A lower bound from overlapping impurity models for a ring of 12 sites in the attractive Hubbard model

The 12 sites have one orbital each, and the 12 bonds are 1–2–…–12 and 1–12. The Hamiltonian is H = −t Σ hᵢⱼ + U Σ nᵢ↑nᵢ↓, where hᵢⱼ = Σσ (c†ᵢσ cⱼσ + h.c.) hops along a bond. Here t = 1 and U = −2, so energies are in units of t.

We bound E₀, the lowest energy of this finite lattice model with 11 electrons, by writing H as small impurity models plus free electrons.

Bounds are rounded outwards (lower ones down, upper ones up). Gaps and their percentages come from the printed numbers.

The one-electron levels are ±2, ±1.732 (twice), ±1 (twice) and 0 (twice), so 11 free electrons leave an open shell, with one in the two orbitals at 0. The best determinant found gives −20.007 and a Lanczos vector of spin 1/2 over 731,808 determinants gives E₀ ≤ −20.727. The difference, 0.720, serves as the correlation energy.

Let P be the spin-summed density matrix of free electrons at a temperature τ. For τ = 0.5, the best of seven tried for single sites, the chemical potential is −0.23 and the occupations, each rounded from its full value, are 1.94, 1.91 (×2), 1.65 (×2), 0.77 (×2), 0.16 (×2), 0.04 (×2) and 0.02. In P, site i is tied to just one other orbital, its bath fᵢ ∝ Σ Pᵢⱼcⱼ over j ≠ i. Since −2n↑n↓ = −(n − 1)² − (n − 1), we take from H, for each site, the two-orbital piece −(nᵢ − 1)² − vΣσ(c†ᵢσfᵢσ + h.c.) + a(nᵢ − 1) + b(Σσ f†ᵢσfᵢσ − 1), with fᵢ normalized. What remains has no interaction, and the lowest energies of all the parts add up to a lower bound, although the fᵢ overlap. A piece's lowest energy is taken over all electron numbers. Below, fᵢ is row i of 100P, rounded and without its smallest entries, for the first of the equivalent sites; v, a and b are tuned; and the slack is the piece's mean in the symmetry-averaged trial state less its bound.

sites | fᵢ ∝ | v | a | b | energy ≥ | slack
1, 2, 3, 4, 5, 6, 7, 8, 9, 10, 11, 12 | 55c₂ + 55c₁₂ − 9c₄ − 9c₁₀ + 5c₃ + 5c₁₁ | 0.5 | 0.18 | 0.15 | −1.6191 | 0.116

The 12 pieces add up to at least −19.4292. H's one-body matrix less theirs has eigenvalues e = −1.14024, −0.88583 (twice), −0.43145 (twice), −0.31142 (twice), −0.30877 (twice), 0.21624 (twice) and 0.62270, and the remainder is Σ e(n − 1) over those orbitals, plus (U/2)(11 − 12) = 1. With 11 electrons Σ e(n − 1) is at least −3.902, so E₀ ≥ 1 − 3.902 − 19.4292 = −22.3312. The 12 pieces' slacks add up to 1.392, which is 87% of the 1.6042 between this and the upper bound.

With P unrounded, τ sets how far the baths reach. A piece can also be a bond with its baths (orthogonalized to it and each other), any one-body terms and tuned shares of U. Each bound is found and verified in about 0.04 s for sites and 0.08 s for bonds, and gaps are shares of the correlation energy.

τ | neighbours' share of Σ Pᵢⱼ², i ≠ j | E₀ ≥ from 12 sites | gap | E₀ ≥ from 12 bonds | gap
0.1 | 89% | −22.477 | 243% | −21.898 | 163%
0.2 | 90% | −22.431 | 237% | −21.852 | 156%
0.3 | 93% | −22.314 | 220% | −21.725 | 139%
0.5 | 97% | −22.263 | 213% | −21.586 | 119%
0.7 | 98% | −22.321 | 221% | −21.560 | 116%
1 | 99% | −22.373 | 229% | −21.592 | 120%
2 | 99.9% | −22.450 | 239% | −21.657 | 129%

At τ = 0.7, the 12 connected triples with their baths (up to six orbitals, 1.7 s) give E₀ ≥ −21.341, a gap of 85%. Without baths, the bounds and gaps are −25.929 (723%) for sites, −24.469 (520%) for bonds, −22.478 (243%) for triples and −21.642 (127%) for connected sets of four. At best, −21.341 ≤ E₀ ≤ −20.727. At other U, the best of those temperatures give:

U | best determinant | E₀ ≤ | τ | E₀ ≥ from sites | gap | τ | E₀ ≥ from bonds | gap
−0.5 | −16.1814 | −16.2281 | 0.1 | −16.6068 | 811% | 0.1 | −16.4968 | 575%
−1 | −17.442 | −17.627 | 0.1 | −18.418 | 428% | 0.2 | −18.169 | 293%
−4 | −26.275 | −28.041 | 1 | −30.603 | 145% | 1 | −29.381 | 76%
−8 | −43.908 | −45.478 | 2 | −49.430 | 252% | 2 | −48.256 | 177%